Bose–Hubbard model on the checkerboard lattice at fixed chemical potential: moment bootstrap

Each site of the infinite checkerboard lattice (a square lattice with both diagonals in every second square) holds any number of bosons, n = b†b. A site has 4 square bonds and 2 diagonal bonds.
H = −Σ_square (b_i†b_j + h.c.) − ½ Σ_diagonal (b_i†b_j + h.c.) + 15 Σ n_i(n_i − 1) − 6 Σ n_i.
Bound e, the lowest energy per site over all particle numbers.

Bounds and proved ranges are rounded outwards (lower ends down, upper ends up). Gaps come from the rounded bounds.

For a first lower bound, dropping (b_i − b_j)†(b_i − b_j) ≥ 0 from every bond leaves 15n(n − 1) − 11n on each site. For n = 0, 1, 2, … this convex function starts 0, −11, 8, 57, so e ≥ −11.

Trial states give the upper bounds −6.105 from a mean-field product with ⟨n⟩ = 0.93 and |⟨b⟩| = 0.44; −6.216 from a product of clusters of 4 sites. A pair gas starts from n = 1 everywhere, with energy −6. Exciting a bond to the normalized first-order correction to its two sites costs Δ = 30, with matrix element τ = 2 and 1 on square and diagonal bonds. Let ψ be the square root of a distribution that excites disjoint bonds with weight y² each, y = 0.064 and 0.032. As ψ ≥ 0 and no off-diagonal element of H is positive, other hops can be dropped, and a bond that is excited with probability w adds at most w(Δ − 2τ/y). The monomer–dimer recursion gives w ≥ 0.003966 and 0.0009887. With 2 and 1 bonds per site that adds at most −0.289, so e ≤ −6.289.

The bootstrap works with the moments of a large periodic lattice's ground state, which stays a ground state when averaged over the space group, complex conjugation and the global phase. Let 1 be a neighbour of site 0 across a square bond and 2 be a neighbour across a diagonal bond, and average over the choices. Then
e = −6⟨n⟩ + 15⟨b†²b²⟩ − 4⟨b₀†b₁⟩ − ⟨b₀†b₂⟩.
Minimizing this under constraints that the ground state obeys gives a lower bound. For any operators O, the matrix ⟨O†O′⟩ is positive (positivity), and ⟨[H, O]⟩ = 0 (stationarity). As no O can lower the energy, the matrix G(O, O′) = ½⟨O†[H, O′] + O′†[H, O]⟩ is positive too (stability). For example,
G(b, b) = 6⟨n⟩ − 30⟨b†²b²⟩ + 4⟨b₀†b₁⟩ + ⟨b₀†b₂⟩
G(b†, b†) = −6 + 54⟨n⟩ + 30⟨b†²b²⟩ − 4⟨b₀†b₁⟩ − ⟨b₀†b₂⟩
G(n, n) = 4⟨b₀†b₁⟩ + ⟨b₀†b₂⟩
G(b², b²) = −18⟨b†²b²⟩ − 60⟨b†³b³⟩ + 8⟨b₀†²b₀b₁⟩ + 2⟨b₀†²b₀b₂⟩
G(b†b², b†b²) = −24⟨b†²b²⟩ − 84⟨b†³b³⟩ − 30⟨b†⁴b⁴⟩ + 8⟨b₀†²b₀b₁⟩ + 2⟨b₀†²b₀b₂⟩ + 4⟨b₀†³b₀²b₁⟩ + ⟨b₀†³b₀²b₂⟩
G(b†², b†²) = 36 + 432⟨n⟩ + 378⟨b†²b²⟩ + 60⟨b†³b³⟩ − 16⟨b₀†b₁⟩ − 4⟨b₀†b₂⟩ − 8⟨b₀†²b₀b₁⟩ − 2⟨b₀†²b₀b₂⟩
G(b, b†b²) = −24⟨b†²b²⟩ − 30⟨b†³b³⟩ + 4⟨b₀†²b₀b₁⟩ + ⟨b₀†²b₀b₂⟩

The first rung is positivity for the operators 1, b₀², b₀³, and b, b† and n on site 0 and its 6 neighbours. Later rungs add stationarity and stability, which grow with the moments in use, and these groups of operators with their adjoints (not counting any that the first rung has):
hops (12 operators): b_i†b_j, n_j on bonds at site 0
far (32 operators): b within two steps
cubics (62 operators): b_i, n_i b_i, n_i b_j, b_i†b_j² on the hops' bonds
pairs (25 operators): b_i², b_i b_j there
quartics (37 operators): b_i†²b_i², b_i†²b_i b_j, n_i n_j there
integers: ⟨O†(n₀ − m)(n₀ − m − 1)O′⟩ is positive, for m = 0…3 and O of degree 2 or less
Each dual certificate is checked in interval arithmetic. Its residual is controlled by a priori bounds ⟨b†ᵏbᵏ⟩ ≤ 1.4, 0.51, 0.17, 0.073, … for k = 1, 2, …, which follow from G(bᵏ, bᵏ) ≥ 0.

Each row keeps the earlier constraints. Where there was a choice, the first column shows the gap that each candidate would leave, and the best was taken. Gaps to −6.289 are relative to the size of the best trial state's retained hopping energy, which is 0.558.
gap if added | added | moments | largest matrix | e ≥ | gap | seconds (other candidates excluded)
– | first rung | 15 | 8 | −11.001 | 844% | 0.03
– | stationarity and stability | 28 | 8 | −11.001 | 844% | 0.02
hops 227%, far 844%, cubics 70%, pairs 839%, quartics 818%, integers 842%* | cubics | 142 | 38 | −6.682 | 70% | 0.1
hops 70%, far 56%, pairs 64%, quartics 70%, integers 54% | integers | 252 | 38 | −6.591 | 54% | 0.3
hops 54%, far 38%, pairs 54%, quartics 54% | far | 364 | 54 | −6.501 | 38% | 0.6
hops 38%, pairs 37%, quartics 38% | pairs | 439 | 54 | −6.495 | 37% | 2
hops 37%*, quartics 36% | quartics | 512 | 54 | −6.491 | 36% | 0.9
– | hops | 1562 | 57 | −6.478 | 34% | 14
The last rung has 159 stationarity equations. Its gap is 131% without stability, 61% without cubics, 47% without far, 37%* without quartics, 36% without hops, 36% without integers, 35% without pairs and 35% without stationarity. An asterisk means that the solver stalled short of the optimum, and the entry is the best that was certified with those constraints or some of them.

Some optimal moments of the first and last rungs follow. They are uncertified, and quantities at an optimum use their unrounded values. Extremizing a moment on the last rung, with the energy held below the best trial state's, proves a range for it. A dash marks a first-rung moment that isn't in e, or a range that wasn't calculated.
moment | first rung | last rung | proved range
⟨n⟩ | 1.00 | 0.95 | 0.85 to 1.01
⟨b†²b²⟩ | 0.000 | 0.042 | 0.018 to 0.052
⟨b₀†b₁⟩ | 1.00 | 0.29 | 0.12 to 0.37
⟨b₀†b₂⟩ | 1.000 | 0.250 | –
⟨n₀n₁⟩ | – | 0.895 | –
⟨b†³b³⟩ | – | 0.001 | –
At the last optimum, G(b, b†b²)² ≤ G(b, b) G(b†b², b†b²) reads 0.436² ≤ 5.84 × 0.149. The bounds leave open whether the density is exactly 1. In all, −6.478 ≤ e ≤ −6.289. Fitted to the last rung's moments, the operator A ≈ b₀ + 10.9n₀b₀ − 0.76 Σ_square b_j − 0.42 Σ_diagonal b_j + 0.03n₀ Σ_square b_j + 0.097n₀ Σ_diagonal b_j − 0.67 Σ_square n_j b_j − 0.21 Σ_diagonal n_j b_j has ⟨A†A⟩ = 0.0013 before rounding, against 0.95 for its first term alone, so its square is a nearly tight constraint.

With stationarity, stability, cubics, integers and far added, at other chemical potentials:
coefficient of Σ n | e ≥ | trial state's e | ⟨n⟩
3/2 | −0.97 | −0.78 | 0.32 to 0.58
−27/2 | −13.97 | −13.78 | 0.977 to 1.034
−21 | −22.01 | −21.39 | 1.00 to 1.33